A lower bound worked in full for triplet MgN⁺, (4e, 4o)

The bond length is set to 2.10 Å. H is the Coulomb Hamiltonian of 4 electrons in the 4 natural orbitals of a ³A₂ CASSCF/cc-pVDZ solution, with 7 inner orbitals (5 a₁, 1 b₁, 1 b₂) kept full.

Orbitals (C2v labels; main atomic weights):
1 (a₁): σ; N 2p 58%, Mg 3s 39%
2 (b₁), 3 (b₂): N 2pπ
4 (a₁): σ*; Mg 3s 55%, N 2p 41%

With E_pq = Σ_σ a†_pσ a_qσ, and leaving out the constant energy of the nuclei and inner orbitals, H = Σ h_pq E_pq + ½ Σ (pq|rs)(E_pq E_rs − δ_qr E_ps). The integrals below, rounded to whole millihartrees (mEh), define this finite model, whose lower bounds say nothing about the continuum. Those not related to them by permutation symmetry are zero.
h₁₁ = −1870, h₂₂ = −2252, h₃₃ = −2252, h₄₄ = −1566, h₁₄ = −553
(11|11) = 405, (22|22) = 700, (33|33) = 700, (44|44) = 352, (11|22) = 457, (11|33) = 457, (11|44) = 364, (22|33) = 630, (22|44) = 397, (33|44) = 397
(12|12) = 23, (13|13) = 23, (14|14) = 147, (23|23) = 35, (24|24) = 16, (34|34) = 16
(11|14) = 120, (12|24) = 17, (13|34) = 17, (14|22) = 209, (14|33) = 209, (14|44) = 77

Enclose its lowest triplet energy E by a trial state and a certificate short enough to check.

Energy bounds are rounded outwards (lower ones down, upper ones up), and floors on eigenvalues and the certificate's constant are rounded down. Gaps come from the printed energies.

The determinant Φ with occupations |2110⟩ and parallel open spins has E₀ = 2h₁₁ + h₂₂ + h₃₃ + (11|11) + 2(11|22) + 2(11|33) + (22|33) − (12|12) − (13|13) − (23|23) = −5462. These orthogonal functions have its spin:
E₄₁²Φ/2, with coupling to Φ (14|14) = 147, lies −2h₁₁ + 2h₄₄ − (11|11) + (44|44) − 2(11|22) − 2(11|33) + 2(22|44) + 2(33|44) + (12|12) + (13|13) − (24|24) − (34|34) = 329 above it
E₂₁E₄₂Φ, with squared norm 2 and coupling to Φ −h₁₄ − (11|14) + 2(12|24) + (13|34) − (14|22) − (14|33) = 66
E₄₃E₃₁Φ, with squared norm 2 and coupling to Φ h₁₄ + (11|14) + (13|34) + (14|22) + (14|33) = 2
On Φ and these, H − E₀ has the lower triangle [0; 147, 329; 66, 41, 241; 2, −109, −143, 213]. The coefficients 1, −0.4, −0.21, −0.21 give E ≤ −5462 − 97.5352/1.3364 ≤ −5534.98. Full CI, which is numerically exact, gives E ≤ −5534.990, so the correlation energy E₀ − E is 72.990 mEh.

On 4 electrons, H is a sum over pairs of K = (h + h′)/3 + v, where h and h′ act on the pair's two electrons and v is their repulsion. A triplet has on average 2 singlet and 4 triplet pairs. Each costs at least K's lowest eigenvalue for its spin (the D condition). The normalized pair 11 has 2×(−1870)/3 + 405 = −841.7, and 12 has (−1870 − 2252)/3 + 457 ± 23. Here are K's blocks, as rounded lower triangles, each with a floor on its eigenvalues that was proved by exact elimination.
Singlet 11, 14, 22, 33, 44: [−841.7; −91.0, −634.3; 23.0, 24.0, −801.3; 23.0, 24.0, 35.0, −801.3; 147.0, −151.8, 16.0, 16.0, −692.0] ≥ −933.5
Singlet 12, 24: [−894.0; 41.7, −859.7] ≥ −922.0
Singlet 13, 34: [−894.0; 41.7, −859.7] ≥ −922.0
Singlet 23: at least −836.4
Triplet 12, 24: [−940.0; −7.7, −891.7] ≥ −941.2
Triplet 13, 34: [−940.0; −7.7, −891.7] ≥ −941.2
Triplet 14: at least −928.4
Triplet 23: at least −906.4
So E ≥ −2×933.5 − 4×941.2 = −5631.8, a gap of 133% of the correlation energy.

Holes give the Q condition. The full shell has the Fock elements F₁₁ = −1870 + 405 + 2×457 − 23 + 2×457 − 23 + 2×364 − 147 = 898, F₂₂ = −2252 + 700 + 2×457 − 23 + 2×630 − 35 + 2×397 − 16 = 1342, F₃₃ = −2252 + 700 + 2×457 − 23 + 2×630 − 35 + 2×397 − 16 = 1342, F₄₄ = −1566 + 352 + 2×364 − 147 + 2×397 − 16 + 2×397 − 16 = 923 and F₁₄ = 446, and the energy tr(h + F) = −3435. Its 4 holes have −F for h and the same repulsion, and form 2 singlet and 4 triplet pairs.
Singlet 11, 14, 22, 33, 44: [−193.7; −40.5, −96.0; 23.0, 24.0, −194.7; 23.0, 24.0, 35.0, −194.7; 147.0, −101.4, 16.0, 16.0, −263.3] ≥ −390.9
Singlet 12, 24: [−266.7; 77.3, −342.0] ≥ −390.4
Singlet 13, 34: [−266.7; 77.3, −342.0] ≥ −390.4
Singlet 23: at least −229.7
Triplet 12, 24: [−312.7; −43.3, −374.0] ≥ −396.5
Triplet 13, 34: [−312.7; −43.3, −374.0] ≥ −396.5
Triplet 14: −390.0
Triplet 23: at least −299.7
So E ≥ −3435 − 2×390.9 − 4×396.5 = −5802.8, a gap of 367%.

Subtracting squares first does better. Let γ_pq = ⟨E_pq⟩ and Γ_pq,rs = Σ_στ ⟨a†_pσ a†_qτ a_sτ a_rσ⟩ = Γ_qp,sr = Γ_rs,pq in a real state, so that ⟨H⟩ = Σ h_pq γ_pq + ½ Σ (pr|qs) Γ_pq,rs. ‖B‖² is ⟨B†B⟩ summed over any spin components, P†_pq = a†_p↑a†_q↓ + a†_q↑a†_p↓ (one term if p = q), and σ_pq = a†_p σ a_q with Pauli's matrices.
s₁ = ‖P†₁₁ − 0.92P†₁₄ + 0.46P†₄₄‖² = 2.9044 − 1.8464γ₁₁ − 1.058γ₄₄ + 2.6864γ₁₄ + 0.5Γ₁₁,₁₁ + 0.8464Γ₁₄,₁₄ + 0.8464Γ₁₄,₄₁ + 0.1058Γ₄₄,₄₄ − 1.84Γ₁₁,₁₄ + 0.46Γ₁₁,₄₄ − 0.8464Γ₁₄,₄₄
s₂ = ‖σ₁₄ − 0.39σ₄₁ − 0.13σ₂₂ − 0.13σ₃₃‖² = 0.4563γ₁₁ + 0.0507γ₂₂ + 0.0507γ₃₃ + 3γ₄₄ − 2.3042Γ₁₄,₁₄ − 1.1521Γ₁₄,₄₁ − 0.0507Γ₂₂,₂₂ − 0.0338Γ₂₃,₂₃ − 0.0676Γ₂₃,₃₂ − 0.0507Γ₃₃,₃₃ + 2.34Γ₁₁,₄₄ + 0.3172Γ₁₂,₂₄ + 0.1586Γ₁₂,₄₂ + 0.3172Γ₁₃,₃₄ + 0.1586Γ₁₃,₄₃
s₃ = ‖P†₁₄ + 0.77P†₁₁ + 0.32P†₄₄‖² = 2.6953 − 1.5929γ₁₁ − 1.1024γ₄₄ − 2.18γ₁₄ + 0.29645Γ₁₁,₁₁ + Γ₁₄,₁₄ + Γ₁₄,₄₁ + 0.0512Γ₄₄,₄₄ + 1.54Γ₁₁,₁₄ + 0.2464Γ₁₁,₄₄ + 0.64Γ₁₄,₄₄
s₄ = ‖P†₂₂ + 0.32P†₁₁ + 0.14P†₄₄‖² = 1.122 − 0.1024γ₁₁ − γ₂₂ − 0.0196γ₄₄ + 0.0512Γ₁₁,₁₁ + 0.5Γ₂₂,₂₂ + 0.0098Γ₄₄,₄₄ + 0.32Γ₁₁,₂₂ + 0.0448Γ₁₁,₄₄ + 0.14Γ₂₂,₄₄
s₅ = ‖P†₃₃ + 0.32P†₁₁ + 0.14P†₄₄‖² = 1.122 − 0.1024γ₁₁ − γ₃₃ − 0.0196γ₄₄ + 0.0512Γ₁₁,₁₁ + 0.5Γ₃₃,₃₃ + 0.0098Γ₄₄,₄₄ + 0.32Γ₁₁,₃₃ + 0.0448Γ₁₁,₄₄ + 0.14Γ₃₃,₄₄
s₆ = ‖E₁₂ + 0.5E₄₂‖² = 1.25γ₂₂ + Γ₁₂,₂₁ + 0.25Γ₂₄,₄₂ + Γ₁₂,₂₄
s₇ = ‖E₁₃ + 0.5E₄₃‖² = 1.25γ₃₃ + Γ₁₃,₃₁ + 0.25Γ₃₄,₄₃ + Γ₁₃,₃₄
s₈ = ‖P†₁₁ + 0.44P†₄₄ − 0.38P†₂₂‖² = 1.338 − γ₁₁ − 0.1444γ₂₂ − 0.1936γ₄₄ + 0.5Γ₁₁,₁₁ + 0.0722Γ₂₂,₂₂ + 0.0968Γ₄₄,₄₄ − 0.38Γ₁₁,₂₂ + 0.44Γ₁₁,₄₄ − 0.1672Γ₂₂,₄₄
s₉ = ‖P†₁₁ + 0.44P†₄₄ − 0.38P†₃₃‖² = 1.338 − γ₁₁ − 0.1444γ₃₃ − 0.1936γ₄₄ + 0.5Γ₁₁,₁₁ + 0.0722Γ₃₃,₃₃ + 0.0968Γ₄₄,₄₄ − 0.38Γ₁₁,₃₃ + 0.44Γ₁₁,₄₄ − 0.1672Γ₃₃,₄₄

In ⟨H⟩ − 41.5s₁ − 22s₂ − 1.2s₃ − 64s₄ − 64s₅ − 17.5s₆ − 17.6s₇ − 3s₈ − 3s₉, these coefficients change:
constant: −2.9044×41.5 − 2.6953×1.2 − 1.122×64 − 1.122×64 − 1.338×3 − 1.338×3 ≥ −275.42
γ₁₁: −1870 + 1.8464×41.5 − 0.4563×22 + 1.5929×1.2 + 0.1024×64 + 0.1024×64 + 3 + 3 ≈ −1782.39
γ₂₂: −2252 − 0.0507×22 + 64 − 1.25×17.5 + 0.1444×3 ≈ −2210.56
γ₃₃: −2252 − 0.0507×22 + 64 − 1.25×17.6 + 0.1444×3 ≈ −2210.68
γ₄₄: −1566 + 1.058×41.5 − 3×22 + 1.1024×1.2 + 0.0196×64 + 0.0196×64 + 0.1936×3 + 0.1936×3 ≈ −1583.1
γ₁₄: −1106 − 2.6864×41.5 + 2.18×1.2 ≈ −1214.87
Γ₁₁,₁₁: 202.5 − 0.5×41.5 − 0.29645×1.2 − 0.0512×64 − 0.0512×64 − 0.5×3 − 0.5×3 ≈ 171.84
Γ₁₂,₂₁: 23 − 17.5 = 5.5
Γ₁₃,₃₁: 23 − 17.6 = 5.4
Γ₁₄,₁₄: 364 − 0.8464×41.5 + 2.3042×22 − 1.2 ≈ 378.37
Γ₁₄,₄₁: 147 − 0.8464×41.5 + 1.1521×22 − 1.2 ≈ 136.02
Γ₂₂,₂₂: 350 + 0.0507×22 − 0.5×64 − 0.0722×3 ≈ 318.9
Γ₂₃,₂₃: 630 + 0.0338×22 ≈ 630.74
Γ₂₃,₃₂: 35 + 0.0676×22 ≈ 36.49
Γ₂₄,₄₂: 16 − 0.25×17.5 ≈ 11.63
Γ₃₃,₃₃: 350 + 0.0507×22 − 0.5×64 − 0.0722×3 ≈ 318.9
Γ₃₄,₄₃: 16 − 0.25×17.6 = 11.6
Γ₄₄,₄₄: 176 − 0.1058×41.5 − 0.0512×1.2 − 0.0098×64 − 0.0098×64 − 0.0968×3 − 0.0968×3 ≈ 169.71
Γ₁₁,₁₄: 240 + 1.84×41.5 − 1.54×1.2 ≈ 314.51
Γ₁₁,₂₂: 23 − 0.32×64 + 0.38×3 = 3.66
Γ₁₁,₃₃: 23 − 0.32×64 + 0.38×3 = 3.66
Γ₁₁,₄₄: 147 − 0.46×41.5 − 2.34×22 − 0.2464×1.2 − 0.0448×64 − 0.0448×64 − 0.44×3 − 0.44×3 ≈ 67.76
Γ₁₂,₂₄: 34 − 0.3172×22 − 17.5 ≈ 9.52
Γ₁₂,₄₂: 418 − 0.1586×22 ≈ 414.51
Γ₁₃,₃₄: 34 − 0.3172×22 − 17.6 ≈ 9.42
Γ₁₃,₄₃: 418 − 0.1586×22 ≈ 414.51
Γ₁₄,₄₄: 154 + 0.8464×41.5 − 0.64×1.2 ≈ 188.36
Γ₂₂,₄₄: 16 − 0.14×64 + 0.1672×3 ≈ 7.54
Γ₃₃,₄₄: 16 − 0.14×64 + 0.1672×3 ≈ 7.54
Sharing each, unrounded, among its equal moments gives new integrals, and a new K.
Singlet 11, 14, 22, 33, 44: [−844.58; −63.95, −607.44; 3.66, 24.04, −835.91; 3.66, 24.04, 35.00, −835.99; 67.76, −153.16, 7.54, 7.54, −715.97] ≥ −873.72
Singlet 12, 24: [−868.48; 9.54, −855.93] ≥ −873.63
Singlet 13, 34: [−868.63; 9.49, −855.99] ≥ −873.72
Singlet 23: at least −806.52
Triplet 12, 24: [−879.48; −0.02, −879.18] ≥ −879.49
Triplet 13, 34: [−879.43; −0.07, −879.19] ≥ −879.45
Triplet 14: at least −879.49
Triplet 23: at least −879.50
So E ≥ −275.42 − 2×873.72 − 4×879.50 = −5540.86, a gap of 8.0%, and with the short trial state −5540.86 ≤ E ≤ −5534.98.

What each square buys, with the weights optimized afresh each time:
square | E ≥ with those up to it | E ≥ with all but it
s₁ | −5601.9 | −5607.3
s₂ | −5574.7 | −5574.4
s₃ | −5560.6 | −5540.6
s₄ | −5560.6 | −5555.3
s₅ | −5558.2 | −5555.3
s₆ | −5558.0 | −5558.0
s₇ | −5541.2 | −5558.0
s₈ | −5541.0 | −5541.0
s₉ | −5540.5 | −5541.0

A semidefinite program over all squares of aa, a†a† and a†a (DQG) certifies −5540.42 (a gap of 7.4%, in 0.03 s). Adding T1 and T2′, the sums of two squares of cubic operators whose three-electron terms cancel, gives −5534.991 (exact but for rounding).